The ground-state spin of V₁₁ as a gyroelongated pentagonal pyramid

All 11 sites are V⁴⁺ (s = 1/2). H = Σ J Sᵢ·Sⱼ over 25 bonds (model values, cm⁻¹):
J = 20 on the path 1–2–…–10, 1–5, 1–6, 1–7, 1–11, 2–7, 2–8, 2–11, 3–8, 3–9, 3–11, 4–9, 4–10, 4–11, 5–10, 5–11, 6–10
Without diagonalizing, which total spin from 1/2 to 11/2 has the least energy E(S)? M is the total Sᶻ.

Bounds are rounded outwards (lower ones down, upper ones up) unless marked “about”. Differences and the percentage come from the printed bounds.

Lieb–Mattis fails on the loop 1–2–7–1, with its 3 antiferromagnetic bonds. A best collinear state turns 2, 4, 5, 6, 8 down and frustrates 1–7, 1–11, 2–8, 3–9, 3–11, 4–5, 5–6, 9–10, for an energy −125 + 2×40 = −45 and |M| = 1/2.

S(A) sums the spins on the sites A, and a ⊗ b → c gives the sizes of two spins and of their sum. In a coupled state Sᵢ acts as gᵢS(A) (projection theorem), with g = 1 at first. Joining A to B adds the energy K times the product S(A)·S(B), where K = Σ J gᵢgⱼ over the bonds between them:
  Align S(2,6) to 1: g = 1/2.
  Align S(4,8) to 1: g = 1/2.
  Align S(5,9) to 1: g = 1/2.
  S(2,6) with S₇, 1 ⊗ 1/2 → 1/2: product (0.75 − 2 − 0.75)/2 = −1, K = 2×20×(1/2) = 20, energy −20; g scales by (2 − 1)/0.75 = 4/3 and −1/3.
  S(2,6,7) with S₁₁, 1/2 ⊗ 1/2 → 1: product (2 − 0.75 − 0.75)/2 = 0.25, K = 20×(2/3) = 40/3, energy 10/3; g scales by 1/2 and 1/2.
  S(5,9) with S₁₀, 1 ⊗ 1/2 → 1/2: product (0.75 − 2 − 0.75)/2 = −1, K = 2×20×(1/2) = 20, energy −20; g scales by (2 − 1)/0.75 = 4/3 and −1/3.
  S₁ with S(2,6,7,11), 1/2 ⊗ 1 → 1/2: product (0.75 − 0.75 − 2)/2 = −1, K = 2×20×(1/3) + 20×(−1/6) + 20×(1/2) = 20, energy −20; g scales by (0.75 − 1)/0.75 = −1/3 and 4/3.
  S(4,8) with S(5,9,10), 1 ⊗ 1/2 → 1/2: product (0.75 − 2 − 0.75)/2 = −1, K = 3×20×(1/2)×(2/3) + 20×(−1/3)×(1/2) = 50/3, energy −50/3; g scales by (2 − 1)/0.75 = 4/3 and −1/3.
  S(1,2,6,7,11) with S(4,5,8,9,10), 1/2 ⊗ 1/2 → 1: product (2 − 0.75 − 0.75)/2 = 0.25, K = 20×(−1/3)×(−2/9) + 20×(4/9)×(2/3) + 20×(−2/9)×(4/9) + 20×(1/9)×(4/9) + 2×20×(−2/9)×(2/3) + 20×(2/3)×(2/3) = 760/81, energy 190/81; g scales by 1/2 and 1/2.
  S(1,2,4…11) with S₃, 1 ⊗ 1/2 → 1/2: product (0.75 − 2 − 0.75)/2 = −1, K = 20×(2/9) + 3×20×(1/3) + 20×(−1/9) = 200/9, energy −200/9.
So min E ≤ −3×20 + 10/3 − 50/3 + 190/81 − 200/9 = −7550/81, with S = 1/2. A matrix-product state certifies E(1/2) ≤ −104.03. Any sector with a lower bound above that is out.

Split H − (425/7)M into solvable pieces, whose minima add up to a lower bound. M′ is a piece's own M:
  10 S₆·S₇ − 10M′ is least at 1/2 ⊗ 1/2 → 0: 10×(−3/4) − 10×0 = −15/2; likewise S₆·S₁₀, S₇·S₈, S₈·S₉ and S₉·S₁₀
  5 S(1,2,7)² − (75/7)M′ is least at spin 1/2: 5×(3/4) − (75/7)×(1/2) = −45/28; likewise S(1,5,6)², S(2,3,8)², S(3,4,9)² and S(4,5,10)²
  5 S(1,2,11)² − (85/7)M′ is least at spin 1/2: 5×(3/4) − (85/7)×(1/2) = −65/28; likewise S(1,5,11)², S(2,3,11)², S(3,4,11)² and S(4,5,11)²
  5 S(1,6,7)² − 15M′ is least at spin 1/2: 5×(3/4) − 15×(1/2) = −15/4; likewise S(2,7,8)², S(3,8,9)², S(4,9,10)² and S(5,6,10)²
Bonds in several pieces get their full J: 2×10 = 20 on 1–2, 1–6, 1–11, 6–7 (and bonds equivalent by symmetry). The pieces' fields total 15 + 2×85/7 + 2×75/7 = 425/7 on 1…5; 2×15 + 75/7 + 2×10 = 425/7 on 6…10; 5×85/7 = 425/7 on 11. Subtract the squares' s(s+1) terms, 675/4. The sum is −5×15/2 − 5×45/28 − 5×65/28 − 5×15/4 − 675/4 = −3425/14, so at M = S, E(S) ≥ −3425/14 + (425/7)S. That reaches −104.03 at S ≈ 2.32, and excludes S ≥ 5/2.

A moment bound minimizes ⟨H⟩ requiring only ⟨O†O⟩ ≥ 0 for spin polynomials O of a given degree (at degree 3, scalars and vectors on connected sites), and that S² acts as S(S+1) in the moments used. Optimality adds two facts about a sector's lowest state: ⟨[H, Sᵢ·Sⱼ×Sₖ]⟩ = 0, and ⟨[O, [H, O]]⟩ ≥ 0 for O = Σ c Sᵢ·Sⱼ. Certified bounds on E(S) (costs are for S = 1/2), with a dash where one wasn't run:
S | multiplets | degree 1 (9 moments, <0.1 s) ≥ | degree 2 (123, <0.1 s) ≥ | + optimality (123, 0.2 s) ≥ | + degree 3 (755, 0.8 s) ≥ | trial ≤
1/2 | 132 | −176.10 | −110.06 | −109.42 | −106.05 | −104.03
3/2 | 165 | −159.60 | −91.20 | −90.10 | −87.46 | −82.94
5/2 | 110 | −130.39 | −57.72 | – | – | –
The spins not listed are already excluded.

Degree 1 removes none; degree 2 removes S = 3/2. E(1/2) is enclosed to 2.02 cm⁻¹ (1.9% of 104.03). So the ground state has S = 1/2, as the collinear state suggests. The lowest level of another spin lies between −87.46 + 104.03 = 16.57 and −82.94 + 106.05 = 23.11 cm⁻¹ higher. In H − hM, no higher spin crosses before h = 16.57 cm⁻¹, about 18 T at g = 2 (0.9337 cm⁻¹ per tesla).

Uncertified, symmetrized ⟨Sᵢ·Sⱼ⟩ at S = 1/2 in the last relaxation (trial state in brackets), for one bond of each symmetry class: −0.27 (−0.24) on 1–2, −0.16 (−0.18) on 1–6, −0.16 (−0.19) on 1–11, −0.30 (−0.25) on 6–7.